A lower bound worked in full for HPN with N–P–H at 180°, (3e, 3o)

The model geometry is Cs, with these bond lengths in Å: P–N 1.57; P–H 1.46. Angle: H–P–N 100°. From there the angle N–P–H is set to 180°. H is the Coulomb Hamiltonian of 3 electrons in the 3 natural orbitals of a ²A′ CASSCF/cc-pVDZ solution, with 10 inner orbitals (9 a′, 1 a″) kept full.

Orbitals (Cs labels; main atomic weights):
1 (a″): π(P–N); N 2p 49%, P 3p 50%
2 (a′): σ*(P–N, P–H); H 1s 45%, P 3s 31%
3 (a″): π*(P–N); P 3p 50%, N 2p 50%

With E_pq = Σ_σ a†_pσ a_qσ, and leaving out the constant energy of the nuclei and inner orbitals, H = Σ h_pq E_pq + ½ Σ (pq|rs)(E_pq E_rs − δ_qr E_ps). The integrals below, rounded to whole millihartrees (mEh), define this finite model, whose lower bounds say nothing about the continuum. Those not related to them by permutation symmetry are zero.
h₁₁ = −1158, h₂₂ = −894, h₃₃ = −943, h₁₃ = 50
(11|11) = 435, (22|22) = 384, (33|33) = 444, (11|22) = 309, (11|33) = 429, (22|33) = 321
(12|12) = 22, (13|13) = 143, (23|23) = 29
(11|13) = −68, (12|23) = 18, (13|22) = 27, (13|33) = −69

Enclose its lowest doublet energy E by a trial state and a certificate short enough to check.

Energy bounds are rounded outwards (lower ones down, upper ones up), and floors on eigenvalues and the certificate's constant are rounded down. Gaps come from the printed energies.

The determinant Φ with occupations |210⟩ has E₀ = 2h₁₁ + h₂₂ + (11|11) + 2(11|22) − (12|12) = −2179. These orthogonal functions have its spin:
E₃₁²Φ/2, with coupling to Φ (13|13) = 143, lies −2h₁₁ + 2h₃₃ − (11|11) + (33|33) − 2(11|22) + 2(22|33) + (12|12) − (23|23) = 456 above it
E₂₁E₃₂Φ, with squared norm 2 and coupling to Φ −h₁₃ − (11|13) + 2(12|23) − (13|22) = 27
On Φ and these, H − E₀ has the lower triangle [0; 143, 456; 27, −26, 358]. The coefficients 1, −0.29, −0.08 give E ≤ −2179 − 47.8256/1.0969 ≤ −2222.60. Full CI, which is numerically exact, gives E ≤ −2224.497, so the correlation energy E₀ − E is 45.497 mEh.

On 3 electrons, H is a sum over pairs of K = (h + h′)/2 + v, where h and h′ act on the pair's two electrons and v is their repulsion. A doublet has on average 1.5 singlet and 1.5 triplet pairs. Each costs at least K's lowest eigenvalue for its spin (the D condition). The normalized pair 11 has 2×(−1158)/2 + 435 = −723.0, and 12 has (−1158 − 894)/2 + 309 ± 22. Here are K's blocks, as rounded lower triangles, each with a floor on its eigenvalues that was proved by exact elimination.
Singlet 11, 13, 22, 33: [−723.0; −60.8, −478.5; 22.0, 25.5, −510.0; 143.0, −62.2, 29.0, −499.0] ≥ −795.6
Singlet 12, 23: [−695.0; 70.0, −568.5] ≥ −726.1
Triplet 12, 23: [−739.0; −34.0, −626.5] ≥ −748.5
Triplet 13: −764.5
So E ≥ −1.5×795.6 − 1.5×764.5 ≥ −2340.2, a gap of 254% of the correlation energy.

Holes give the Q condition. The full shell has the Fock elements F₁₁ = −1158 + 435 + 2×309 − 22 + 2×429 − 143 = 588, F₂₂ = −894 + 384 + 2×309 − 22 + 2×321 − 29 = 699, F₃₃ = −943 + 444 + 2×429 − 143 + 2×321 − 29 = 829 and F₁₃ = −51, and the energy tr(h + F) = −879. Its 3 holes have −F for h and the same repulsion, and form 1.5 singlet and 1.5 triplet pairs.
Singlet 11, 13, 22, 33: [−153.0; −60.1, −136.5; 22.0, 25.5, −315.0; 143.0, −61.5, 29.0, −385.0] ≥ −458.9
Singlet 12, 23: [−312.5; 70.5, −414.0] ≥ −450.2
Triplet 12, 23: [−356.5; −34.5, −472.0] ≥ −481.6
Triplet 13: −422.5
So E ≥ −879 − 1.5×458.9 − 1.5×481.6 ≥ −2289.8, a gap of 144%.

Subtracting squares first does better. Let γ_pq = ⟨E_pq⟩ and Γ_pq,rs = Σ_στ ⟨a†_pσ a†_qτ a_sτ a_rσ⟩ = Γ_qp,sr = Γ_rs,pq in a real state, so that ⟨H⟩ = Σ h_pq γ_pq + ½ Σ (pr|qs) Γ_pq,rs. ‖B‖² is ⟨B†B⟩ summed over any spin components, P†_pq = a†_p↑a†_q↓ + a†_q↑a†_p↓ (one term if p = q), and σ_pq = a†_p σ a_q with Pauli's matrices.
s₁ = ‖P†₁₃ − 0.51P†₁₁ − 0.16P†₃₃‖² = 2.2857 − 1.2601γ₁₁ − 1.0256γ₃₃ + 1.34γ₁₃ + 0.13005Γ₁₁,₁₁ + Γ₁₃,₁₃ + Γ₁₃,₃₁ + 0.0128Γ₃₃,₃₃ − 1.02Γ₁₁,₁₃ + 0.0816Γ₁₁,₃₃ − 0.32Γ₁₃,₃₃
s₂ = ‖σ₁₃ − 0.28σ₃₁ − 0.17σ₂₂ + 0.12σ₃₃‖² = 0.2352γ₁₁ + 0.0867γ₂₂ + 3.0432γ₃₃ − 0.2016γ₁₃ − 2.1568Γ₁₃,₁₃ − 1.0784Γ₁₃,₃₁ − 0.0867Γ₂₂,₂₂ + 0.0408Γ₂₃,₂₃ + 0.0816Γ₂₃,₃₂ − 0.0432Γ₃₃,₃₃ + 1.68Γ₁₁,₃₃ + 0.4896Γ₁₂,₂₃ + 0.2448Γ₁₂,₃₂ − 0.5184Γ₁₃,₃₃
s₃ = ‖P†₂₂ + 0.73P†₁₁ + 0.22P†₃₃‖² = 1.5813 − 0.5329γ₁₁ − γ₂₂ − 0.0484γ₃₃ + 0.26645Γ₁₁,₁₁ + 0.5Γ₂₂,₂₂ + 0.0242Γ₃₃,₃₃ + 0.73Γ₁₁,₂₂ + 0.1606Γ₁₁,₃₃ + 0.22Γ₂₂,₃₃
s₄ = ‖σ₃₃ − 0.1σ₁₃ + 0.08σ₂₂ + 0.02σ₃₁‖² = 0.0012γ₁₁ + 0.0192γ₂₂ + 3.03γ₃₃ + 0.12γ₁₃ − 0.0208Γ₁₃,₁₃ − 0.0104Γ₁₃,₃₁ − 0.0192Γ₂₂,₂₂ − 0.16Γ₂₃,₂₃ − 0.32Γ₂₃,₃₂ − 3Γ₃₃,₃₃ + 0.012Γ₁₁,₃₃ + 0.0256Γ₁₂,₂₃ + 0.0128Γ₁₂,₃₂ + 0.48Γ₁₃,₃₃

In ⟨H⟩ − 136s₁ − 66.2s₂ − 17.1s₃ − 0.8s₄, these coefficients change:
constant: −2.2857×136 − 1.5813×17.1 ≥ −337.9
γ₁₁: −1158 + 1.2601×136 − 0.2352×66.2 + 0.5329×17.1 − 0.0012×0.8 ≈ −993.09
γ₂₂: −894 − 0.0867×66.2 + 17.1 − 0.0192×0.8 ≈ −882.65
γ₃₃: −943 + 1.0256×136 − 3.0432×66.2 + 0.0484×17.1 − 3.03×0.8 ≈ −1006.57
γ₁₃: 100 − 1.34×136 + 0.2016×66.2 − 0.12×0.8 ≈ −68.99
Γ₁₁,₁₁: 217.5 − 0.13005×136 − 0.26645×17.1 ≈ 195.26
Γ₁₃,₁₃: 429 − 136 + 2.1568×66.2 + 0.0208×0.8 ≈ 435.8
Γ₁₃,₃₁: 143 − 136 + 1.0784×66.2 + 0.0104×0.8 ≈ 78.4
Γ₂₂,₂₂: 192 + 0.0867×66.2 − 0.5×17.1 + 0.0192×0.8 ≈ 189.2
Γ₂₃,₂₃: 321 − 0.0408×66.2 + 0.16×0.8 ≈ 318.43
Γ₂₃,₃₂: 29 − 0.0816×66.2 + 0.32×0.8 ≈ 23.85
Γ₃₃,₃₃: 222 − 0.0128×136 + 0.0432×66.2 − 0.0242×17.1 + 3×0.8 ≈ 225.11
Γ₁₁,₁₃: −136 + 1.02×136 = 2.72
Γ₁₁,₂₂: 22 − 0.73×17.1 ≈ 9.52
Γ₁₁,₃₃: 143 − 0.0816×136 − 1.68×66.2 − 0.1606×17.1 − 0.012×0.8 ≈ 17.93
Γ₁₂,₂₃: 36 − 0.4896×66.2 − 0.0256×0.8 ≈ 3.57
Γ₁₂,₃₂: 54 − 0.2448×66.2 − 0.0128×0.8 ≈ 37.78
Γ₁₃,₃₃: −138 + 0.32×136 + 0.5184×66.2 − 0.48×0.8 ≈ −60.55
Γ₂₂,₃₃: 29 − 0.22×17.1 ≈ 25.24
Sharing each, unrounded, among its equal moments gives new integrals, and a new K.
Singlet 11, 13, 22, 33: [−602.57; −22.47, −485.63; 9.52, 25.46, −504.25; 17.93, −67.20, 25.24, −556.36] ≥ −608.73
Singlet 12, 23: [−606.87; 3.43, −602.33] ≥ −608.72
Triplet 12, 23: [−650.87; 0.14, −650.04] ≥ −650.90
Triplet 13: at least −642.44
So E ≥ −337.9 − 1.5×608.73 − 1.5×650.90 ≥ −2227.35, a gap of 6.3%, and with the short trial state −2227.35 ≤ E ≤ −2222.60.

What each square buys, with the weights optimized afresh each time:
square | E ≥ with those up to it | E ≥ with all but it
s₁ | −2270.4 | −2340.1
s₂ | −2232.8 | −2255.1
s₃ | −2227.9 | −2231.2
s₄ | −2227.4 | −2227.9

A semidefinite program over all squares of aa, a†a† and a†a (DQG) certifies −2226.74 (a gap of 4.9%, in 0.02 s). Adding T1 and T2′, the sums of two squares of cubic operators whose three-electron terms cancel, gives −2224.498 (exact but for rounding).